Bose–Hubbard model on the diamond chain at filling 1

Each site of the infinite diamond chain (each hub A is linked to the next through two B sites, which share a rung) holds any number of bosons, n = b†b. An A site (1/3 of all) has 4 side bonds, and a B site has 2 side bonds and 1 rung bond.
H = −Σ_side K_ij − 2 Σ_rung K_ij + Σ u_i, with K_ij = b_i†b_j + h.c. and u = 15n(n − 1).
Bound e, the lowest energy per site at mean density ⟨n⟩ = 1.

Bounds and percentage ranges are rounded outwards (lower ends down, upper ends up). Gaps and other percentages come from the printed numbers.

Anderson's bound writes H as a sum of overlapping cluster Hamiltonians h, each at least its lowest level. A chemical potential handles the density: replacing u by v = u − 2n shifts e by −2. Each h conserves N = Σ n, so small N can be diagonalized (levels at or near the minimum are rounded down, to certified floors). For the tail of large N, h is bounded by a sum of one-site floors, since ±K_ij ≤ n_i + n_j.
A side bond, from A to B, has h = −K₁₂ + ¼v₁ + ¼v₂. On |0, 2⟩, |1, 1⟩, |2, 0⟩ it is [13/2, −√2, 0; −√2, −1, −√2; 0, −√2, 13/2]. For N = 0…2 the lowest levels are 0, −1.50001, −1.50001. For whole n the floor is 3.75n² − 5.25n ≥ 5n − 6.5 on A and 3.75n² − 5.25n ≥ 5n − 6.5 on B, so h ≥ 5N − 13, which is at least 2 from N = 3 on.
A rung bond has h = −2K₁₂ + ½(v₁ + v₂). On |1, 1⟩, |2, 0⟩ (symmetrized) it is [−2, −4; −4, 13]. For N = 0…2 the lowest levels are 0, −3.00001, −3.00001. For whole n the floor is 7.5n² − 10.5n ≥ 10n − 13 on each end, so h ≥ 10N − 26, which is at least 4 from N = 3 on.
So e ≥ 2 + 4/3 × (−1.50001) + 1/3 × (−3.00001) ≥ −1.0001.

For the star of bonds around an A site, let h be 0.86u − 11.72n at the centre, plus the mean of 0.18u − 1.36n − 2.08K over its 4 side neighbours. For N = 0…10 the lowest levels are 0, −11.8143, −12.3867, −12.8619, −13.2294, −13.46475, −12.8529, −12.0451, −11.0468, −9.8212, −7.9869. For whole n the floor is 12.9n² − 26.7n ≥ 1.8n − 15.6 on the centre and 0.675n² − 1.535n ≥ 1.8n − 3.97 on each of 4 tips, so h ≥ 1.8N − 31.48, which is at least −11.68 from N = 11 on.
For the star of bonds around a B site, let h be 0.78u − 10.8n at the centre, plus the mean of 0.07u − 0.645n − 0.96K over its 2 side neighbours, plus 0.13u − 1.53n − K for its rung neighbour. For N = 0…8 the lowest levels are 0, −10.9495, −12.6772, −13.1302, −13.45829, −12.9385, −12.1949, −10.7725, −9.0449. For whole n the floor is 11.7n² − 24.46n ≥ 1.5n − 14.26 on the centre, 0.525n² − 1.3275n ≥ 1.5n − 3.7575 on each of 2 tips and 1.95n² − 4.48n ≥ 1.5n − 4.16 on one tip, so h ≥ 1.5N − 25.935, which is at least −12.435 from N = 9 on.
The stars add up to H with u replaced by u − 13.01n, so e ≥ 13.01 + 1/3 × (−13.46475) + 2/3 × (−13.45829) ≥ −0.4505.

Trial states bound e from above. The best Gutzwiller product of one-site states that was found has n = 1. On-site energy 0 and hopping 0 give e ≤ 0.0000. Products of clusters of 2 and 1 sites, holding all the rung bonds, give −0.1747. A pair gas starts from n = 1 everywhere, with energy 0. Exciting a bond to (|2, 0⟩ + |0, 2⟩)/√2 costs Δ = 30, with matrix element τ = 2 and 4 on side and rung bonds. Let ψ be the square root of a distribution that excites disjoint bonds with weight y² each, y = 0.064 and 0.13. As ψ ≥ 0 and no off-diagonal element of H is positive, other hops can be dropped, and a bond that is excited with probability w adds at most w(Δ − 2τ/y). The monomer–dimer recursion gives w ≥ 0.0039488 and 0.016357. With 4/3 and 1/3 bonds per site that adds at most −0.3430, so e ≤ −0.3430. Matrix-product states of bond dimension 2, 4, 8 and 12 give −0.2078, −0.4041, −0.4076 and −0.4073.

In the table, a cluster's bonds first have equal weights within a class, each with its share of its ends. Then each u, n and bond gets its own weight. The chemical potential is optimized for every entry. Sectors up to the listed N (lower for a row's smaller clusters) are certified one by one, on symmetric states, which hold the lowest level by Perron–Frobenius. A double star is a bond and every bond that touches it. A star's rim is the bonds among its tips. 'With all neighbours' adds every adjacent site, and all bonds among them. A ball of radius 2 has the sites within two steps of one, and their bonds. An asterisk means that the tail's floor is reached, so a higher N could do better. Gaps from the reweighted bounds to −0.4076 are relative to T = 0.863, the size of the hopping energy in the matrix-product state.
clusters | sites | N ≤ | states in the largest sector | e ≥ (equal) | e ≥ (reweighted) | gap | seconds
bonds | 2, 2 | 24 | 25 | −1.0001 | −1.0001 | 69% | 0.2
triangles | 3 | 6 | 16 | −0.6247 | −0.6247 | 25% | 0.07
two triangles on one bond | 4 | 8 | 55 | −0.4976 | −0.4976 | 10% | 0.08
stars | 5, 4 | 9 | 95 | −0.5448 | −0.4505 | 5.0% | 0.4
stars with their rims | 5, 4 | 9 | 127 | −0.4989 | −0.4455 | 4.4% | 0.3
double stars | 6, 4 | 17 | 14817 | −0.4894 | −0.4183 | 1.2% | 18
triangles with all neighbours | 6 | 17 | 8316 | −0.4688 | −0.4167 | 1.1% | 8
bonds with all neighbours | 6, 4 | 17 | 8316 | −0.4829 | −0.4171 | 1.1% | 8
balls of radius 2 | 7, 8 | 22 | 142144 | −0.4541 | −0.4115* | 0.45% | 180

For the balls of radius 2, leaving the weights of n, of u or of the bonds unoptimized gives −0.4359, −0.4474 or −0.4521. With all weights free, also making equivalent sites agree on every P(n) up to n = 4 gives −0.4112. Thus −0.4112 ≤ e ≤ −0.4076, and the Gutzwiller bound is too high by 47% to 48% of T.

With the hopping scaled by s, using reweighted stars with their rims:
s | e ≥ | Gutzwiller e ≤ | its largest |⟨b⟩|
1/4 | −0.0236 | 0.0000 | 0
1/2 | −0.0996 | 0.0000 | 0
3/4 | −0.2372 | 0.0000 | 0
5/4 | −0.7321 | 0.0000 | 0
3/2 | −1.1012 | −0.1008 | 0.47
2 | −2.0791 | −0.8587 | 0.71
As e is concave in s, the true hopping energy at s = 1 is at least (−0.7321 + 0.4076)/0.25 = −1.298 and at most (−0.4076 + 0.2372)/0.25 = −0.6816.